TM gap above band 2 of a rectangular photonic crystal of round rods, with plane group pm

Light in the plane of an infinite crystal obeys −∇²E = (2πν)² εE, for the field perpendicular to the plane, where ν is 1 over the vacuum wavelength. The cell is spanned by perpendicular vectors of lengths 1 and 0.8. With centres in fractional coordinates, ε = 9 in a disc of radius 0.2 centred at (1/2, 0); ε = 9 in a disc of radius 0.15 centred at (0, 3/4); and ε = 2 elsewhere. Bound max ν₂(k) and min ν₃(k) over the Brillouin zone.

Bounds, including that on |k|, are rounded outwards (lower ones down, upper ones up). So are the percentages that bound gap/midgap, which come from the printed bounds on ν.

Wave vectors are listed in the reciprocal basis, so exp(2πi G·r) is periodic for integers G = (h, j), and |G|² = h² + 1.5625j². The discs fill f = π×0.2²/0.8 ≈ 0.15708 and π×0.15²/0.8 ≈ 0.08836 of the cell. So ε has mean 3.718 and Fourier coefficients 7 × Σ f F S, where F = 2J₁(x)/x at x = 2π|G| × radius, and S is the mean of exp(−2πi G·r) over the centres. These are the first few, with each entry calculated from unrounded values:

G | G² | x | F | S | coefficient
(1, 0) | 1 | 1.26, 0.94 | 0.815, 0.893 | −1, 1 | −0.344
(0, 1) | 1.5625 | 1.57, 1.18 | 0.722, 0.836 | 1, i | 0.794 + 0.517i
(1, 1) | 2.5625 | 2.01, 1.51 | 0.573, 0.741 | −1, i | −0.630 + 0.458i
(2, 0) | 4 | 2.51, 1.88 | 0.393, 0.617 | 1, 1 | 0.814
(2, 1) | 5.5625 | 2.96, 2.22 | 0.238, 0.497 | 1, i | 0.262 + 0.308i
(0, 2) | 6.25 | 3.14, 2.36 | 0.181, 0.449 | 1, −1 | −0.079
(1, 2) | 7.25 | 3.38, 2.54 | 0.110, 0.384 | −1, −1 | −0.359

Write [g] for a function's matrix in the kept plane waves. Ritz's method, with [ε], gives upper bounds. By Cauchy–Schwarz, multiplication by a positive g is at least the operator that is [1/g]⁻¹ on those waves and 0 on the rest. Apply that to g = c − ε, with a constant c > 9. The omitted waves then decouple and see ε = c. So replacing [ε] by c − [1/g]⁻¹ gives lower bounds, so long as each omitted wave has |k + G|² ≥ cν².

For example, at k = (1/2, 0) keep the two waves with |k + G|² = 0.25, the next having 1.8125. The better standing wave puts 0.2454 + 0.0491 of its square in the discs, so ν₁² ≤ 0.25/(0.2945×9 + 0.7055×2), or ν₁ ≤ 0.249. For ν = 0.236, c ≈ 32.54, and the replacement's larger eigenvalue is c − 1/(0.2945×0.042481 + 0.7055×0.032744) ≈ 4.459, at most |k|²/ν² ≈ 4.489. So ν₁ ≥ 0.236 there.

Symmetry and time reversal leave 1/4 of the zone, a quadrilateral with corners Γ = (0, 0), X = (1/2, 0), Y = (0, 1/2) and S = (1/2, 1/2). There |k| ≤ 0.8004, so c = (least omitted |G| − 0.8004)²/0.66², rounded down, serves up to ν = 0.66. Where a coarse search puts the edges:

waves | next G² | c | ν₂ at (0, 1/8) | ν₃ at (3/8, 1/2) | time
15 | 6.25 | 6.63 | ≤ 0.429, no lower bound | ≤ 0.472, no lower bound | 5 ms
47 | 18.0625 | 27.3 | [0.4214, 0.4253] | [0.4590, 0.4640] | 15 ms
133 | 55.0625 | 100 | [0.42452, 0.42500] | [0.46290, 0.46357] | 0.1 s
353 | 140.5625 | 280 | [0.42485, 0.42497] | [0.46335, 0.46349] | 1.0 s

With 353 waves, the symmetry points and corners have:

k | vacuum ν² | ν₂ | ν₃
Γ | 0, 1 (×2) | [0.424, 0.425] | [0.549, 0.550]
X | 1/4 (×2), 29/16 (×4) | [0.265, 0.266] | [0.622, 0.623]
Y | 0.39 (×2), 1.39 (×4) | [0.355, 0.356] | [0.507, 0.508]
S | 0.64 (×4) | [0.369, 0.370] | [0.474, 0.475]

The quadratic form is convex in k. So on a triangle, the top Ritz value in the centre's two lowest states is greatest at a corner, and bounds ν₂ from above. Five triangles give ν₂ ≤ 0.4623:

corners | its ν there
Γ, Y, (1/4, 1/4) | 0.4623, 0.4271, 0.4043
Γ, (1/4, 0), (1/4, 1/4) | 0.4496, 0.3703, 0.3881
(1/4, 0), X, (1/4, 1/4) | 0.3663, 0.2716, 0.3929
(1/4, 1/4), Y, S | 0.4231, 0.3925, 0.4089
(1/4, 1/4), X, S | 0.3907, 0.2754, 0.4086

For ν₃, take the lower-bound form, replace it by its tangent in k at the centre, and add a large penalty, of rank two, on its own two lowest states there. The least eigenvalue is then at most ν₃², and concave in k, so it's least at a corner. Five triangles give ν₃ ≥ 0.4215:

corners | its ν there
Γ, Y, (1/4, 1/4) | 0.5195, 0.4232, 0.5038
Γ, X, (1/4, 1/4) | 0.5054, 0.6062, 0.5080
(1/4, 1/4), Y, S | 0.4811, 0.4709, 0.4215
(1/4, 1/4), X, (1/2, 1/4) | 0.5067, 0.6138, 0.5386
(1/4, 1/4), (1/2, 1/4), S | 0.5084, 0.5359, 0.4389

Now bisect the worst cell repeatedly, each half keeping its parent's bound if that is better.

triangles | max ν₂ ≤ | min ν₃ ≥ | gap/midgap ≥ | time
2 + 2 | 0.4962 | 0.3718 | not proved | 0.7 s
5 + 5 | 0.4623 | 0.4215 | not proved | 2.4 s
20 + 20 | 0.4277 | 0.4602 | 7.3% | 11 s
80 + 80 | 0.4251 | 0.4626 | 8.4% | 41 s
240 + 80 | 0.4250 | 0.4626 | 8.4% | 58 s

So 0.4250 < ν < 0.4626 has no TM mode. Conversely ν₂ ≥ 0.42485 at (0, 1/8) and ν₃ ≤ 0.4629 at (11/32, 1/2), which encloses both edges and limits the ratio to 8.6%. Before rounding, the cutoff's uncertainty in those two levels makes up 82% of the enclosures' combined width. The Ritz states of ν₂ at (0, 3/32) and ν₃ at (11/32, 1/2) hold 88% and 46% of their electric energy where ε = 9.

TE modes fill this gap: band 2 runs from below 0.31 at X to above 0.557 at Γ.

With 147 waves and other sizes:

radius | max ν₂ | min ν₃
0.17, 0.12 | [0.456, 0.458] | [0.496, 0.498]
0.19, 0.14 | [0.434, 0.435] | [0.473, 0.475]
0.21, 0.16 | [0.415, 0.417] | [0.449, 0.451]
0.23, 0.18 | [0.400, 0.402] | [0.424, 0.426]

Raising ε anywhere lowers every frequency, so 0.435 < ν < 0.449 stays free of TM modes even if each radius errs independently by up to 0.01.